The magnetization curve of the spin-½ Heisenberg chain of linked tetrahedra

Each cell n ∈ ℤ has spins aₙ, bₙ, cₙ and dₙ of length ½ (ħ = 1), and

H = H₀ − h Sᶻ_total, with H₀ = Σₙ [aₙ·bₙ + aₙ·cₙ + aₙ·dₙ + bₙ·cₙ + bₙ·dₙ + cₙ·dₙ + 0.25 dₙ·aₙ₊₁].

Bound M, the ground state's Sᶻ per cell, for h ≥ 0.

Bounds on energies, M and h are rounded outwards (lower ones down, upper ones up). Widths come from the printed bounds.

Let e(h) be the ground-state energy per cell. At h = 1.8, the translates of

K = a₂·b₂ + a₂·c₂ + a₂·d₂ + b₂·c₂ + b₂·d₂ + c₂·d₂ + 0.125 d₁·a₂ + 0.125 d₂·a₃ − 1.75 aᶻ₂ − 0.05 aᶻ₃ − 1.8 bᶻ₂ − 1.8 cᶻ₂ − 1.8 dᶻ₂

add up to H. The lowest sectors of K begin at −2.320 for total Sᶻ = 0 (20 states), −2.3704 for 1 (15), −2.346 for 2 (6) and −2.0375 for 3 (1). So e(1.8) ≥ −2.371.

Below, L ≤ e comes in the same way from clusters of up to ten spins, with the best added operator that cancels between translates. These are separate certificates, which are not printed, and L(1.8) = −2.3405 improves on the bound from K. A matrix-product state with ⟨H₀⟩ ≤ ε and magnetization m (both rounded safely) gives e ≤ U = ε − hm, rounded up. Reversing all spins shows that M ≥ 0 for h > 0. A ground state at h is a trial state at h′, so (h′ − h)M ≤ U(h) − L(h′), and the best h′ on each side gives the last column. A cluster certificate proves M = 2 for h > 2.251.

h | ε | m | U | L | proved M
0 | −1.50625 | 0 | −1.50625 | −1.50675 | within ±0.00063
0.2 | −1.50625 | 0 | −1.50625 | −1.50675 | 0 to 0.00084
0.4 | −1.50625 | 0 | −1.50625 | −1.50675 | 0 to 0.0013
0.6 | −1.50625 | 0 | −1.50625 | −1.50675 | 0 to 0.0025
0.8 | −1.50625 | 0 | −1.50625 | −1.50675 | 0 to 0.28
1 | −0.8918 | 0.6666 | −1.5584 | −1.5609 | 0.25 to 0.91
1.2 | −0.5383 | 1 | −1.7383 | −1.7404 | 0.88 to 1.01
1.4 | −0.5383 | 1 | −1.9383 | −1.9404 | 0.989 to 1.006
1.6 | −0.5383 | 1 | −2.1383 | −2.1404 | 0.994 to 1.011
1.8 | −0.5383 | 1 | −2.3383 | −2.3405 | 0.99 to 1.17
2 | −0.015 | 1.2737 | −2.5624 | −2.5715 | 1.10 to 1.46
2.2 | 0.7644 | 1.6428 | −2.8497 | −2.8542 | 1.39 to 1.94
2.4 | 1.5625 | 2 | −3.2375 | −3.2375 | 2

The trial energy −1.50625 exceeds L(0.8) by at most 0.0005, so M ≤ 0.0005/(0.8 − h) below 0.8. For 0 < h ≤ 0.6, this keeps M within 0 to 0.0025. The trial state at h = 0 has, averaged over n, ⟨aₙ·bₙ⟩ = −0.012, ⟨aₙ·cₙ⟩ = 0.012, ⟨aₙ·dₙ⟩ = −0.743, ⟨bₙ·cₙ⟩ = −0.750, ⟨bₙ·dₙ⟩ = 0.012, ⟨cₙ·dₙ⟩ = −0.012 and ⟨dₙ·aₙ₊₁⟩ = −0.052.

The trial energy −0.5383 − h exceeds L(1.2) by at most 0.0021 and L(1.8) by at most 0.0022, so 1 − 0.0021/(h − 1.2) ≤ M ≤ 1 + 0.0022/(1.8 − h) in between. For 1.35 ≤ h ≤ 1.65, this keeps M within 0.986 to 1.015, where 1 is 1/2 of saturation. The trial state at h = 1.2 has, averaged over n, ⟨aᶻₙ⟩ = 0.461, ⟨bᶻₙ⟩ = 0.399, ⟨cᶻₙ⟩ = 0.399, ⟨dᶻₙ⟩ = −0.258, ⟨aₙ·bₙ⟩ = 0.235, ⟨aₙ·cₙ⟩ = 0.235, ⟨aₙ·dₙ⟩ = −0.298, ⟨bₙ·cₙ⟩ = 0.250, ⟨bₙ·dₙ⟩ = −0.455, ⟨cₙ·dₙ⟩ = −0.455 and ⟨dₙ·aₙ₊₁⟩ = −0.197.

At h = 1.6, the rows 1.2 and 1.8 give (−1.7404 + 2.1383)/0.4 ≤ M ≤ (−2.1383 + 2.3405)/0.2. That interval depends on the cluster (a run of sites in the order a₁, b₁, c₁, d₁, a₂, …) as follows. The row d₁…a₃ beats the −2.371 of K on the same cluster, because K has only simple weights and no other added operator.

best of up to three clusters of each length, by the sum of both L | L(1.2) | L(1.8) | M(1.6) | width, as a part of saturation | time
a₁…a₂ | −1.776 | −2.383 | 0.90 to 1.23 | 17% | 0.09 s
d₁…a₃ | −1.764 | −2.362 | 0.93 to 1.12 | 9.5% | 0.08 s
c₁…a₃ | −1.756 | −2.359 | 0.95 to 1.11 | 8.0% | 0.2 s
a₁…d₂ | −1.74821 | −2.3482 | 0.975 to 1.050 | 3.8% | 0.3 s
a₁…a₃ | −1.7411 | −2.3408 | 0.993 to 1.013 | 1.0% | 2 s
first table (up to 10 spins) | −1.7404 | −2.3405 | 0.994 to 1.011 | 0.85% | 7 s

The rounded table can't prove an exactly flat plateau, but it limits how wide one can be. A state of magnetization M has ⟨H₀⟩ ≥ L + hM for every row of the first table. To be a ground state it must lie at or below every trial energy, which is possible only between the fields listed here for chosen values of M.

M | ⟨H₀⟩ ≥ | lowest h | highest h
0 | −1.50675 | 0 | (−0.8918 + 1.50675)/0.6666 ≤ 0.93
1 | −0.5404 | (−0.5404 + 0.8918)/(1 − 0.6666) ≥ 1.05 | (−0.015 + 0.5404)/(1.2737 − 1) ≤ 1.92